NO¹⁴⁺ at a bond length of 0.1: finding a lower bound with a short, complete proof

An electron moves around two fixed nuclei on the z axis: A, of charge 8, at z = −0.05, and B, of charge 7, at z = 0.05. Its distances are a from A and b from B. E is the ground-state energy. In atomic units, without the constant Coulomb energy between A and B,
  H = −∇²/2 + V, with V = −8/a − 7/b.
A large variational calculation gives a computed E, which guides the searches but is not used in the proofs. The task is to prove a lower bound without a basis set, and to find an upper bound.

Use the prolate spheroidal coordinates λ = 10(a + b) and μ = 10(a − b), and let p = λ² − μ², so that λ ≥ 1, −1 ≤ μ ≤ 1 and V = 20μ/p − 300λ/p. The lowest state is unique and has no nodes, so it is a function of λ and μ. With Δ = ∇²,
  |∇λ|² = 400(λ² − 1)/p, |∇μ|² = 400(1 − μ²)/p, ∇λ·∇μ = 0, Δλ = 800λ/p, Δμ = −800μ/p.

The local energy of φ = exp(−S) is
  W = Hφ/φ = V + ΔS/2 − |∇S|²/2.
For any state ψ of this form, integration by parts gives ⟨ψ|H − W|ψ⟩ = ∫|∇ψ − ψ∇φ/φ|²/2 ≥ 0, so E ≥ inf W (Barta's inequality). Here S must be finite inside the region. It may have cusps, but no kink across a surface, which would add a delta function to W. To be checked by hand, the proof must be short, so allow at most 20 terms in the numerator of W minus a constant, as one fraction in λ and μ. Limits are for ε → 0⁺. Proved bounds are rounded outwards, the window comes from the printed bounds, and its percentage is rounded up.

A beam search adds simple terms to S one at a time, within that limit, with constants sized from the variational calculation. At each step it keeps up to three forms of S, judged by their gap to the computed E and the length of the numerator, and in all it tries about 140. The steps below retrace the start of the winning form, and show in hindsight that all but the last fall short of the final bound. Each new term is compared with others that are picked afterwards, from those that do clearly worse, or from the best few of those that are too long for the search.

Start with S = αλ + βμ, for which
  W = −200α²(λ² − 1)/p − 200β²(1 − μ²)/p + 100(4α − 3)λ/p + 20(1 − 20β)μ/p.
A search over simple configurations finds a few that bound inf W from above.
  At λ = 1, μ = ε − 1 (at A), εW tends to C₁ = 200α + 200β − 160, which must not be negative.
  At λ = 1 + ε, μ = 1 (at B), εW tends to C₂ = 200α − 200β − 140, which must not be negative.
  At λ = 3, μ = 1 (on the axis, 0.10 from B), W is W₁ = −200α² + 150α − 50β − 110.
So inf W ≤ W₁ + 7C₁/12 + C₂/3 = −200α² + 1000α/3 − 250 = −1000/9 − 50(6α − 5)²/9. Whatever the coefficients, that is at most −111.

Some candidates for a term γf, with all the coefficients optimized (computed):
  f | terms in the numerator | best γ | inf W
  μ²/(5 + λ) | 24 | −0.55 | −92.1
  ln(3 − μ) | 11 | 1.5 | −93.7
  ln(3 + λ − μ) | 15 | no gain (meaning under about 1% of what is left to gain)
  μ² | 7 | −0.077 | −91.6
  μ²/(0.5 + μ²) | 21 | −0.11 | −105.2
  1/(3 + μ) | 17 | −2.0 | −95.7
The winning form has f = μ², for which Δf = 800(1 − 3μ²)/p, so that S = αλ + βμ + γμ² and
  W = 400γ(1 − μ²)/p − 200α²(λ² − 1)/p + 100(4α − 3)λ/p + 20(1 − 20β)μ/p − 800γμ²/p − 200(1 − μ²)(β + 2γμ)²/p.
A search over simple configurations finds a few that bound inf W from above.
  At λ = 2, μ = −1 (on the axis, 0.050 from A), W is W₁ = −200α² + 800α/3 + 400β/3 − 800γ/3 − 620/3.
  At λ = 2, μ = 0 (in the midplane), W is W₂ = −150α² − 50β² + 200α + 100γ − 150.
  At λ = 2, μ = 1 (on the axis, 0.050 from B), W is W₃ = −200α² + 800α/3 − 400β/3 − 800γ/3 − 580/3.
So inf W ≤ 13W₁/88 + 8W₂/11 + W₃/8 = −1800α²/11 − 400β²/11 + 2400α/11 + 100β/33 − 5405/33 = −36035/396 − 200(3α − 2)²/11 − 25(24β − 1)²/396. Whatever the coefficients, that is at most −90.9.

Some candidates for a term δf, with all the coefficients optimized (computed):
  f | terms in the numerator | best δ | inf W
  λ/(3 + λ) | 27 | −0.29 | −89.39
  ln(2 − μ²) | 15 | no gain
  ln(2 − μ) | 13 | no gain
  ln(1 + λ) | 12 | −0.13 | −89.34
The winning form has f = ln(1 + λ), for which Δf = 400/(λ² − μ²), so that S = αλ + βμ + γμ² + δ ln(1 + λ).
The winning form has two more terms, μ³ and μ⁴, which raise inf W to about −89.160 (computed). But no short proof is found beyond this step, so stop here.
This step's optimum has α ≈ 0.668, β ≈ 0.0551, γ ≈ −0.0753 and δ ≈ −0.125. To leave room to round the coefficients, aim for E ≥ −89.37. No short proof of that is found, nor of E ≥ −89.4, so settle for E ≥ −89.5.

Round the coefficients to fractions one at a time, optimizing the rest again. Repeat with larger denominators, and keep the shortest proof found. With S = 0.668λ + 0.056μ − 0.076μ² − 0.124 ln(1 + λ),
  p(V + 89.5) = 89.5λ² − 300λ + 20μ − 89.5μ²
  pΔS/2 = 267.2λ − 49.6λ/(1 + λ) + 24.8(λ² − 1)/(1 + λ)² − 30.4 − 22.4μ + 91.2μ²
  p|∇S|²/2 = 200(0.668 − 0.124/(1 + λ))²(λ² − 1) + 200(1 − μ²)(0.056 − 0.152μ)²
The variables separate, as p(W + 89.5) = F + G with
  F = −32.8λ + 89.5λ² − 49.6λ/(1 + λ) + 24.8(λ² − 1)/(1 + λ)² − 200(0.668 − 0.124/(1 + λ))²(λ² − 1)
  G = −30.4 − 2.4μ + 1.7μ² − 200(1 − μ²)(0.056 − 0.152μ)²
Numerically, F is lowest near λ = 1.41, at 31.77, and G near μ = 0.78, at −31.54. As p > 0, it is enough to prove F ≥ 31.7 and G ≥ −31.7.
Clearing the denominators of F,
  N = 1250(1 + λ)(F − 31.7) = 3359 − 3913λ + 735λ² + 319λ³
Put λ = 1 + w, with w ≥ 0. Then
  N = 500 − 1486w + 1692w² + 319w³
Rounding each coefficient down gives N ≥ 10Q, where
  Q = 50 − 150w + 160w² + 31w³
    Its terms come closest to cancelling near w = 0.51, so try simple squares, including some that are small there, and choose among them by linear programming:
    = 40(1 − 2w)² + 10 + 10w + 31w³
Clearing the denominators of G,
  M = 1250(31.7 + G) = 841 + 1256μ − 2867μ² − 4256μ³ + 5776μ⁴
Put μ = 1 − 2v, with 0 ≤ v ≤ 1. Then
  M = 750 − 11716v + 76084v² − 150784v³ + 92416v⁴
    Its terms come closest to cancelling near v = 0.72, so try simple squares, including some that are small there, and choose among them by linear programming:
    = 33(4 − 32v + 39v²)² + 673v²(5 − 7v)² + 164(1 − v)²(2 − 13v)²/3 + 10/3 + 12v + 85v²/3 + 14v³ + 22v⁴/3
In the final forms, every term is a product of squares and of factors that are nonnegative in the allowed ranges, so W ≥ −89.5 everywhere, and E ≥ −89.5.

For an upper bound, try ψ = P exp(−S), with S = αλ and P a polynomial. With the parameters optimized (computed), a constant polynomial gives −88.822.
For one more term in it, 10 candidates are tried. The best, and a few of those that do clearly worse, would give:
  λμ²: −88.950
  λμ: −88.882
  λ: −88.839
  μ²: −88.991
  λ³: −88.833
Keep μ².
The other nine are tried for the next term, and are listed in the same way:
  λ²: −89.006
  λμ: −89.054
  μ⁴: −88.991
  μ: −89.097
  λ³: −89.002
Keep μ.

Take S = 7λ/11 and P = 35 + 3μ² − 2μ. By the variational principle E ≤ ⟨WP² + |∇P|²/2⟩/⟨P²⟩, where ⟨X⟩ is the mean of X with weight exp(−2S). Here
  W = V + ΔS/2 − |∇S|²/2 = 20(490 − 275λ + 121μ − 490λ²)/(121p)
  P² = 1225 − 140μ + 214μ² − 12μ³ + 9μ⁴
  |∇P|²/2 = 800(1 − 6μ + 8μ² + 6μ³ − 9μ⁴)/p
The volume element is proportional to λ² − μ², with μ from −1 to 1 and λ from 1 to ∞. Every integrand is then a polynomial times exp(−kλ), and the integrals Aₙ of λⁿ exp(−kλ) obey Aₙ = A₀ + nAₙ₋₁/k.
With the exact means, ⟨P²⟩ ≈ 1292.46 and ⟨WP² + |∇P|²/2⟩ ≈ −115148, which proves E ≤ −89.092.

Together, −89.5 ≤ E ≤ −89.092, a window of 0.408. The continuum starts at 0, so the state is bound, and the window is at most 0.46% of its binding energy.